Building the Kantorovich potential of three electrons on 6 sites of a simple cubic lattice

A finite lattice model has three electrons, at most one per site. The sites are A (2,1,0), B (2,2,0), C (2,0,1), D (0,1,1), E (1,1,1), F (2,1,1). The screened pair energy 200 exp(−r/2)/r is rounded to w = 121, 70, 49, 37, 29, 24 at squared distances r² = 1, 2, 3, 4, 5, 6. The mean occupations are ρ = A 0.5, B 0.7, C 0.4, D 0.7, E 0.5, F 0.2. A plan is a mixture of configurations (lists of occupied sites) with these means, and V is the least mean repulsion of any plan. No quantum state with these occupations has less.

The pair energies are
    B  C  D   E   F
A 121 70 29  70 121
B     29 24  49  70
C        29  70 121
D           121  37
E               121

Given any potential u on the sites, call a configuration's repulsion minus its sum of u its net energy. If c is the lowest of the 20 net energies, averaging gives V ≥ c + Σ u_i ρ_i. Start from the Fermi–Amaldi potential, 2/3 of Σ_{j≠i} w_ij ρ_j, rounded: u = A 128, B 85, C 90, D 74, E 137, F 163. The lowest is BDF, with c = 131 − 85 − 74 − 163 = −191, so V ≥ −191 + 312.4 = 121.4.

If every lowest configuration has at most k electrons in a set S, but ρ(S) > k, raising u on S by δ gains δ(ρ(S) − k), until a fuller configuration ties. Each step scans many sets for an S with a large gain. It lists the configurations that are lowest, then one that ties with them soonest and its present net energy.
1. S = ABDE has ρ = 2.4 but gets 2 from BDF. ADE has 3 there, at 220 − 128 − 74 − 137 = −119, so δ = 72. Now u = (200, 157, 90, 146, 209, 163), c = −335, V ≥ 150.2.
2. S = C has ρ = 0.4 but gets none from ADE, BDF. BCD has 1 there, at 82 − 157 − 90 − 146 = −311, so δ = 24. Now u = (200, 157, 114, 146, 209, 163), c = −335, V ≥ 159.8.
3. S = AB has ρ = 1.2 but gets 1 from ADE, BCD, BDF. ABD has 2 there, at 174 − 200 − 157 − 146 = −329, so δ = 6. Now u = (206, 163, 114, 146, 209, 163), c = −341, V ≥ 161.
4. S = ABCEF has ρ = 2.3 but gets 2 from ABD, ADE, BCD, BDF. ABE has 3 there, at 240 − 206 − 163 − 209 = −338, so δ = 3. Now u = (209, 166, 117, 146, 212, 166), c = −347, V ≥ 161.9.
5. S = ACF has ρ = 1.1 but gets 1 from ABD, ABE, ADE, BCD, BCE, BDF. ACD has 2 there, at 128 − 209 − 117 − 146 = −344, so δ = 3. Now u = (212, 166, 120, 146, 212, 169), c = −350, V ≥ 162.2.

The lowest configurations can now be mixed into ρ, and such a plan attains the bound:
probability | configuration | repulsion | sum of u
0.2 | ABE | 121 + 70 + 49 = 240 | 590
0.2 | ADE | 29 + 70 + 121 = 220 | 570
0.2 | BCD | 29 + 24 + 29 = 82 | 432
0.2 | BDF | 24 + 70 + 37 = 131 | 481
0.1 | ACD | 70 + 29 + 29 = 128 | 478
0.1 | BCE | 29 + 49 + 70 = 148 | 498
Hence V = 0.2·240 + 0.2·220 + 0.2·82 + 0.2·131 + 0.1·128 + 0.1·148 = 162.2, which is 72.16 below the mean field, Σ_{i<j} w_ij ρ_i ρ_j = 234.36. Relative to that 72.16, the gap was 57% initially, 17% after step 1, 1.7% after step 3 and 0.42% after step 4.